The Ising ferromagnet in a field on a two-dimensional net with coordination 4, 5 and 6, from its Lee–Yang zeros

The infinite net has sites A to E in each cell (r₁,r₂). The bonds are A–B, A–B(−1,0), A–C, A–D(0,−1), B–C, B–C(1,0), B–E(0,−1), C–D, C–D(1,0), C–E, D–E, D–E(−1,0) and their translates, where a bare letter means cell 0. Relative to all spins up, each bond of unlike spins has weight u = e^(−2βJ) = 3/5, and each down spin z = e^(−2βh) = 1/2. Bound p = lim (ln Z)/N per site.

Bounds, including that on the zeros' angle, are rounded outwards (lower ones down, upper ones up). Gaps come from the printed numbers.

By Lee and Yang all zeros lie at z = e^(iθ), so p is the mean of g(x) = ½ ln(1/4 + (1/2)x) over x = 2 − 2cos θ in [0, 4], and g's derivatives alternate in sign. The cluster expansion p = Σ bₖzᵏ gives cₖ = ⟨cos kθ⟩ = −k bₖ, and then ⟨x⟩ = 2 − 2c₁, ⟨x²⟩ = 6 − 8c₁ + 2c₂, and so on.

A cell has two sites of coordination 4, two sites of coordination 5 and one site of coordination 6, twelve bonds, four triangles and five four-rings. Expanding the density of down spins on Weitz's tree of self-avoiding walks gives, per cell of five sites:
5b₁ = 2u⁴ + 2u⁵ + u⁶, so c₁ ≈ −0.09228
5b₂ = 6u⁷ + u⁸ − 2u⁹ − 3u¹⁰ − 4u¹¹ − (1/2)u¹², so c₂ ≈ −0.05234
5b₃ = 10u⁹ + 7u¹⁰ − 4u¹¹ − (46/3)u¹² − 26u¹³ − 3u¹⁴ + (44/3)u¹⁵ + 12u¹⁶ + 6u¹⁷ + (1/3)u¹⁸, so c₃ ≈ −0.04214
5b₄ = 4u¹⁰ + 14u¹¹ + 28u¹² − 10u¹³ − 62u¹⁴ − 86u¹⁵ − (147/2)u¹⁶ + 94u¹⁷ + 181u¹⁸ + 52u¹⁹ − (87/2)u²⁰ − 56u²¹ − 35u²² − 8u²³ − (1/4)u²⁴, so c₄ ≈ −0.03778
5b₅ = 22u¹² + 24u¹³ + 68u¹⁴ − 18u¹⁵ − 259u¹⁶ − 242u¹⁷ − 300u¹⁸ + 192u¹⁹ + (5732/5)u²⁰ + 744u²¹ − 408u²² − 958u²³ − 639u²⁴ + (282/5)u²⁵ + 292u²⁶ + 192u²⁷ + 78u²⁸ + 10u²⁹ + (1/5)u³⁰, so c₅ ≈ −0.03444
The next cₖ are about −0.0319, −0.0303, −0.0285, −0.0268.

For k = 0, 1, …, the moments mₖ = ⟨xᵏ⟩ begin 1, 170668/78125, then about 6.63351, 22.2244, 78.0022, 281.299. The means of (4 − x)xᵏ begin 141832/78125, then about 2.10469, 4.30965, 10.8954, 30.7101. These means, and the rules and series below, use the unrounded cₖ.

A Gauss, Radau or Lobatto rule replaces the spectrum by a few weighted nodes with the same moments up to order K, fixing none, one or both ends of x's range as nodes. The others are the roots of a polynomial that is orthogonal under the weight which vanishes at those ends. The rule integrates a Hermite interpolant of g, whose remainder has one sign, so rules with a node at 0 give lower bounds and the others upper bounds.
K = 1: Lobatto gives 0.4539 g(0) + 0.5461 g(4) ≈ −0.315 + 0.221, so p ≥ −0.094.
   Gauss gives g(2.185), so p ≤ 0.148.
K = 2: Radau gives 0.2806 g(0) + 0.71942 g(3.0366) ≈ −0.1945 + 0.2050, so p ≥ 0.010.
   Radau gives 0.6391 g(1.159) + 0.3609 g(4) ≈ −0.0597 + 0.1463, so p ≤ 0.087.
K = 3: Lobatto gives 0.1969 g(0) + 0.5265 g(2.048) + 0.2766 g(4) ≈ −0.1365 + 0.0637 + 0.1122, so p ≥ 0.039.
   Gauss, from the roots of x² − 4.155x + 2.443, gives 0.4609 g(0.7089) + 0.5391 g(3.446) ≈ −0.1160 + 0.1832, so p ≤ 0.068.
K = 4: Radau, from the roots of x² − 5.053x + 5.169, gives 0.1480 g(0) + 0.4114 g(1.425) + 0.4406 g(3.628) ≈ −0.103 − 0.008 + 0.160, so p ≥ 0.049.
   Radau, from the roots of x² − 3.155x + 1.284, gives 0.3561 g(0.4800) + 0.4241 g(2.675) + 0.2198 g(4) ≈ −0.1270 + 0.0980 + 0.0891, so p ≤ 0.061.

Gaps are relative to the last row's midpoint, p ≈ 0.0554.
K | p ≥ | p ≤ | gap/p
5 | 0.0528 | 0.0574 | 8.3%
6 | 0.0543 | 0.0563 | 3.6%
7 | 0.05491 | 0.05575 | 1.5%
8 | 0.05517 | 0.05555 | 0.69%
9 | 0.05529 | 0.05546 | 0.31%
These rules and 9 exact moments took 3 s. Up to K = 1 the lower rules don't beat the trivial p ≥ 0. The cluster expansion begins with about 0.04614 + 0.006543 + 0.001756 + 0.0005904 ≈ 0.05503. Over a range of z, until the bounds grow wide, K = 8 gives:
z | p ≥ | p ≤
1/10 | 0.009504 | 0.009505
1/4 | 0.024968 | 0.024970
1/2 | 0.05517 | 0.05555
3/4 | 0.089 | 0.102

The magnetization is M = ⟨(3/4)/(1/4 + (1/2)x)⟩. That function's derivatives have the opposite signs, so the K = 9 rules swap sides and give 0.8609 ≤ M ≤ 0.8641. The lowest node of the upper rule for p, x = 0.146, proves that zeros come within 0.385 radians of z = 1.